A wire network of nine cells at flux 2/5 per square

· · 1 2 · · ·
· 1 1 3 4 4 5
6 6 7 7 8 · ·
· · 9 · · · ·

Equal digits mark the unit squares of one cell, and thin wires follow the cells' outlines. With f = 2/5 flux quanta per square, bound the lowest eigenvalue λ of (−i d/ds − a)², where a is the vector potential along a wire and junctions are Kirchhoff. In a superconductor, λ sets the Little–Parks shift of Tc.

Bounds are rounded outwards (lower ones down, upper ones up). Percentages come from the printed bounds.

From the picture's lower left corner, the junctions are at A(3, 4), B(3, 3), C(4, 3), D(6, 3), E(1, 2), F(2, 2), G(3, 2), H(4, 2), I(5, 2), J(6, 2), K(2, 1), L(3, 1), M(4, 1). A ring of length P whose flux is δ from an integer costs at least (2πδ/P)². Share out each wire's kinetic energy among rings:

cells enclosed | wires | P | flux | level | share | share×level ≥
5 | DJ DJ′ | 4 | 2/5 | π²/25 | 1/4 | 0.0986
6 | EF EK FK | 6 | 4/5 | π²/225 | 1/4 | 0.0109
9 | KL KL′ | 4 | 2/5 | π²/25 | 1/4 | 0.0986
1, 2 | AC AE BC BG EF FG | 10 | 8/5 | 4π²/625 | 1/4 | 0.0157
6, 7 | EF EK FG GH HM KL LM | 10 | 8/5 | 4π²/625 | 1/4 | 0.0157
1, 2, 6 | AC AE BC BG EK FG FK | 14 | 12/5 | 4π²/1225 | 1/4 | 0.0080
1, 3, 7 | AB AE BC CH EF FK HM KL LM | 12 | 12/5 | π²/225 | 1/4 | 0.0109
2, 3, 4 | AB AC BG CD DJ GH HI IJ | 10 | 8/5 | 4π²/625 | 1/2 | 0.0315
4, 5, 8 | CD CH DJ′ HM IJ IM | 10 | 8/5 | 4π²/625 | 1/2 | 0.0315
7, 8, 9 | FG FK GH HI IM KL′ LM | 10 | 8/5 | 4π²/625 | 1/4 | 0.0157
1, 3, 6, 7, 8 | AB AE BC CH EK HI IM KL LM | 16 | 18/5 | π²/400 | 1/4 | 0.0061

No wire's shares may exceed 1 in all, and each wire collects share×level from every ring through it. The phase θ is for later.

wire | cells beside it | ℓ | θ = 2πf∫x dy | share used | cost per probability
AB | 1, 2 | 1 | −12π/5 | 1 | 0.0109 + 0.0315 + 0.0061 = 0.0485
AC | 2 | 2 | −16π/5 | 1 | 0.0157 + 0.0080 + 0.0315 = 0.0552
AE | 1 | 4 | −12π/5 | 1 | 0.0157 + 0.0080 + 0.0109 + 0.0061 = 0.0407
BC | 2, 3 | 1 | 0 | 1 | 0.0157 + 0.0080 + 0.0109 + 0.0061 = 0.0407
BG | 1, 3 | 1 | −12π/5 | 1 | 0.0157 + 0.0080 + 0.0315 = 0.0552
CD | 4 | 2 | 0 | 1 | 0.0315 + 0.0315 = 0.0630
CH | 3, 4 | 1 | −16π/5 | 1 | 0.0109 + 0.0315 + 0.0061 = 0.0485
DJ | 4, 5 | 1 | −24π/5 | 3/4 | 0.0986 + 0.0315 = 0.1301
DJ′ | 5 | 3 | −28π/5 | 3/4 | 0.0986 + 0.0315 = 0.1301
EF | 1, 6 | 1 | 0 | 1 | 0.0109 + 0.0157 + 0.0157 + 0.0109 = 0.0532
EK | 6 | 4 | 0 | 1 | 0.0109 + 0.0157 + 0.0080 + 0.0061 = 0.0407
FG | 1, 7 | 1 | 0 | 1 | 0.0157 + 0.0157 + 0.0080 + 0.0157 = 0.0551
FK | 6, 7 | 1 | −8π/5 | 1 | 0.0109 + 0.0080 + 0.0109 + 0.0157 = 0.0455
GH | 3, 7 | 1 | 0 | 1 | 0.0157 + 0.0315 + 0.0157 = 0.0629
HI | 4, 8 | 1 | 0 | 1 | 0.0315 + 0.0157 + 0.0061 = 0.0533
HM | 7, 8 | 1 | −16π/5 | 1 | 0.0157 + 0.0109 + 0.0315 = 0.0581
IJ | 4 | 1 | 0 | 1 | 0.0315 + 0.0315 = 0.0630
IM | 8 | 2 | −4π | 1 | 0.0315 + 0.0157 + 0.0061 = 0.0533
KL | 7, 9 | 1 | 0 | 1 | 0.0986 + 0.0157 + 0.0109 + 0.0061 = 0.1313
KL′ | 9 | 3 | 4π/5 | 1/2 | 0.0986 + 0.0157 = 0.1143
LM | 7 | 1 | 0 | 1 | 0.0157 + 0.0109 + 0.0157 + 0.0061 = 0.0484

The cheapest wire bounds the whole, so λ ≥ 0.0407, set by AE, BC and EK. From above, London's trial state has constant modulus. If its phase winds (1, 1, 0, 1, 0, 1, 1, 0, 0) times around the cells, its loop currents 2πj obey Kirchhoff's equations, with lengths as resistances and winding − flux as the source:

8j₁ − j₂ − j₃ − j₆ − j₇ = 1 − 6/5
−j₁ + 4j₂ − j₃ = 1 − 2/5
−j₁ − j₂ + 4j₃ − j₄ − j₇ = −2/5
−j₃ + 6j₄ − j₅ − j₈ = 1 − 4/5
−j₄ + 4j₅ = −2/5
−j₁ + 6j₆ − j₇ = 1 − 4/5
−j₁ − j₃ − j₆ + 6j₇ − j₈ − j₉ = 1 − 4/5
−j₄ − j₇ + 4j₈ = −2/5
−j₇ + 4j₉ = −2/5

Thus j ≈ (−0.0174, 0.1256, −0.0801, −0.0152, −0.1038, 0.0282, −0.0133, −0.1071, −0.1033), and Σj×(right side) ≈ 0.2365. Times 4π², over the total length 34, this gives λ ≤ 0.2747. The windings (1, 0, 1, 1, 0, 1, 1, 0, 0) give the next-lowest value, 0.2826.

Solving on each wire gives an exact count. The levels below k² number Σ⌊kℓ/π⌋ plus the negative pivots of the Hermitian matrix with diagonal Σ cot kℓ and off-diagonals −Σexp(iθ)/sin kℓ.

Here every kℓ is below π, so only the pivots count.

k | pivots, A to M | count
0.3744 | 3.69, 5.61, 5.97, 3.74, 2.30, 4.39, 4.24, 7.49, 5.17, 3.02, 1.17, 2.32, 0.038 | 0
0.3745 | 3.69, 5.61, 5.97, 3.74, 2.30, 4.38, 4.24, 7.49, 5.17, 3.02, 1.16, 2.30, −0.011 | 1

The count gives 0.140175 ≤ λ ≤ 0.140251. The rings reach 29% of that upper bound, and London's exceeds it by 96%.

The three methods at this and other fields:

flux f | rings' bound, best shares | λ | London's bound | windings
1/12 | 0.0342 | 0.0730 to 0.0731 | 0.0814 | (0, 0, 0, 0, 0, 0, 0, 0, 0)
1/6 | 0.0750 | 0.149 to 0.150 | 0.190 | (1, 0, 0, 1, 0, 0, 0, 0, 0)
1/4 | 0.0594 | 0.157 to 0.158 | 0.185 | (1, 0, 0, 1, 0, 0, 1, 0, 0)
1/3 | 0.0381 | 0.155 to 0.156 | 0.211 | (1, 0, 0, 1, 0, 1, 1, 0, 0)
2/5 | 0.0431 | 0.140175 to 0.140251 | 0.275 | (1, 1, 0, 1, 0, 1, 1, 0, 0)
5/12 | 0.0477 | 0.138 to 0.139 | 0.286 | (1, 0, 1, 1, 0, 1, 1, 0, 0)
1/2 | 0.0685 | 0.141 to 0.142 | 0.376 | (2, 1, 0, 1, 0, 1, 1, 1, 0)